Lower bounds from smaller clusters, for K⁺ π⁺ d̄ μ⁻

Four point charges move in continuous three-dimensional space, with H = Σ pᵢ²/2mᵢ + Σᵢ<ⱼ qᵢqⱼ/rᵢⱼ and ħ = 1. Particles 1 to 4 are d̄, K⁺, π⁺, μ⁻, with charges −1, +1, +1, −1 and masses 17.75, 4.672, 1.321, 1 in muon masses, so that energies are in muonic hartree. Only Coulomb forces act, and nothing decays. E is the bottom of the spectrum, at zero total momentum. Labels such as 12 name groups of particles. Bound E by splitting H.

Bounds are rounded outwards (lower ones down, upper ones up), with the hydrogen molecules' inverse masses and each ν in the sums over pairs rounded down. Gaps, and percentages of them, come from the printed numbers.

If H is split into pieces, E is at least the sum of their ground energies. An attraction −g/r with kinetic energy νk²/2, where the momentum k is conjugate to the separation, has the ground energy −g²/(2ν). An isolated pair has ν = 1/mᵢ + 1/mⱼ:
attracting pairs | g | ν | energy alone
12 | 1 | 1/17.75 + 1/4.672 | −1.849
13 | 1 | 1/17.75 + 1/1.321 | −0.6147
24 | 1 | 1/4.672 + 1 | −0.4118
34 | 1 | 1/1.321 + 1 | −0.2846

Drop the repulsions (14, 23) and divide each particle's kinetic energy equally among its attractions. Rounded down, the pairs get ν₁₂ = 0.1351; ν₁₃ = 0.4066; ν₂₄ = 0.6070; ν₃₄ = 0.8785, so E ≥ −½[1/0.1351 + 1/0.4066 + 1/0.6070 + 1/0.8785] ≥ −6.3236. Better, particle 1 gives all to 12; 2 gives all to 12; 3 gives 0.77 to 13 and 0.23 to 34; 4 gives 0.59 to 24 and 0.41 to 34. Then ν₁₂ = 0.2703; ν₁₃ = 0.5828; ν₂₄ = 0.59; ν₃₄ = 0.5841, and E ≥ −½[1/0.2703 + 1/0.5828 + 1/0.59 + 1/0.5841] ≥ −4.4112.

At zero total momentum p₁ can be eliminated, and any combination Σcₙpₙ with cⱼ − cᵢ = 1 (and c₁ = 0) is conjugate to the separation of i and j. A semidefinite program picks
k₁₂ = p₂ + 0.187p₃ + 0.364p₄, ν₁₂ = 0.265
k₁₃ = 0.032p₂ + p₃ + 0.235p₄, ν₁₃ = 0.645
k₂₄ = −0.075p₂ + 0.142p₃ + 0.925p₄, ν₂₄ = 0.773
k₃₄ = 0.016p₂ − 0.399p₃ + 0.601p₄, ν₃₄ = 0.894
To three decimals, Σνk² is 0.27p₂² + 0.812p₃² + 1.055p₄² + 0.113p₂·p₃ + 0.113p₂·p₄ + 0.114p₃·p₄, and twice the kinetic energy is 0.27p₂² + 0.813p₃² + 1.056p₄² + 0.113p₂·p₃ + 0.113p₂·p₄ + 0.113p₃·p₄. Unrounded, the latter minus the former is positive semidefinite. So E ≥ −½[1/0.265 + 1/0.645 + 1/0.773 + 1/0.894] ≥ −3.8682.

A triple can also keep part of a repulsion. Each takes a positive part of the kinetic form, which fixes its three ν (rounded here, with their shares of the isolated values; the rest of each is spent in triples that lack that pair). Its energy is at least inf (hφ)/φ for its Hamiltonian h and any φ > 0 (Barta). Here log φ is a polynomial of 255 terms in compactified distances, and Bernstein expansions verify the infimum. With optimized shares:
123: potential −0.53/r₁₂ − 0.87/r₁₃ + 0.85/r₂₃, with ν₁₂ = 0.1426 (53%), ν₁₃ = 0.3844 (47%), ν₂₃ = 0.2444 (25%). Its pair 12 alone would have −0.9849, and the triple is above −0.99155.
124: potential −0.47/r₁₂ − 0.85/r₂₄ + 0.85/r₁₄, with ν₁₂ = 0.1277 (47%), ν₂₄ = 0.4177 (34%), ν₁₄ = 0.1143 (11%). Its pair 12 alone would have −0.8649, and the triple is above −0.87062.
134: potential −0.13/r₁₃ − 0.5/r₃₄ + 0.15/r₁₄, with ν₁₃ = 0.2685 (33%), ν₃₄ = 0.8698 (50%), ν₁₄ = 0.1820 (17%). Its pair 34 alone would have −0.1437, and the triple is above −0.14507.
234: potential −0.15/r₂₄ − 0.5/r₃₄ + 0.15/r₂₃, with ν₂₄ = 0.4604 (38%), ν₃₄ = 0.8735 (50%), ν₂₃ = 0.0811 (8.4%). Its pair 34 alone would have −0.1431, and the triple is above −0.14495.
So E ≥ −0.99155 − 0.87062 − 0.14507 − 0.14495 ≥ −2.1522.

Alternatively, keep all six forces. At each distance R of its nuclei, a hydrogen molecule's electrons lie above the clamped curve W(R), which includes 1/R and is bounded below separately. Let −ε(s) be the resulting lower bound on the nuclear motion sk²/2 + W, so that ε(0) = 1.1746. Reversing all charges, let 2 and 3 play the molecule's electrons, with an inverse mass of at least a = 0.214, and keep only the relative motion of 1 and 4, whose inverse masses, rounded down, add up to ν = 1.05633. Scaling gives s = ν/a ≥ 4.9, and E ≥ −ε/a = −1.0118/0.214 ≥ −4.7281. Better, give a share θ of the whole potential to this molecule, with a = 0.214, and the rest to a second, of opposite charges, in which 1 and 4 play the electrons, with inverse mass b = 0.05633. What is left lets the nuclei vibrate with s = (1.05633 − 2b)/a ≥ 4.4 and (0.971 − 2a)/b ≥ 9.6. So E ≥ −1.0118θ²/a − 1.0118(1 − θ)²/b, whose maximum, near θ = 0.792, is at least −3.7429. The value ε = 1.0118 isn't set by the well, but is all that is proved about W beyond R = 170.

From above, the separately calculated fragments 12 + 34 give E ≤ −2.1338, which 200 correlated Gaussians don't improve. Relative to that energy:
pieces | E ≥ | gap | seconds
pairs, equal shares | −6.3236 | 196% | –
pairs, tuned shares | −4.4112 | 107% | –
pairs, mixed momenta | −3.8682 | 81% | 0.04
triples | −2.1522 | 0.86% | 96
one hydrogen molecule | −4.7281 | 122% | –
two hydrogen molecules | −3.7429 | 75% | –
Thus −2.1522 ≤ E ≤ −2.1338, from the row for triples. Triples close 99% of the gap that pairs leave.

The rest is uncertified. The triples' own trial energies add up to −2.1376, so up to about 79% of their gap comes from bounding them, and the rest from the splitting. With the repulsions dropped, the best triples would give about −3.80. The last column is the loss, relative to |E|, of the best splitting without that triple and its copies.
triple | loss without it
123 | 22%
124 | 17%
134 | 0.94%
234 | 1.2%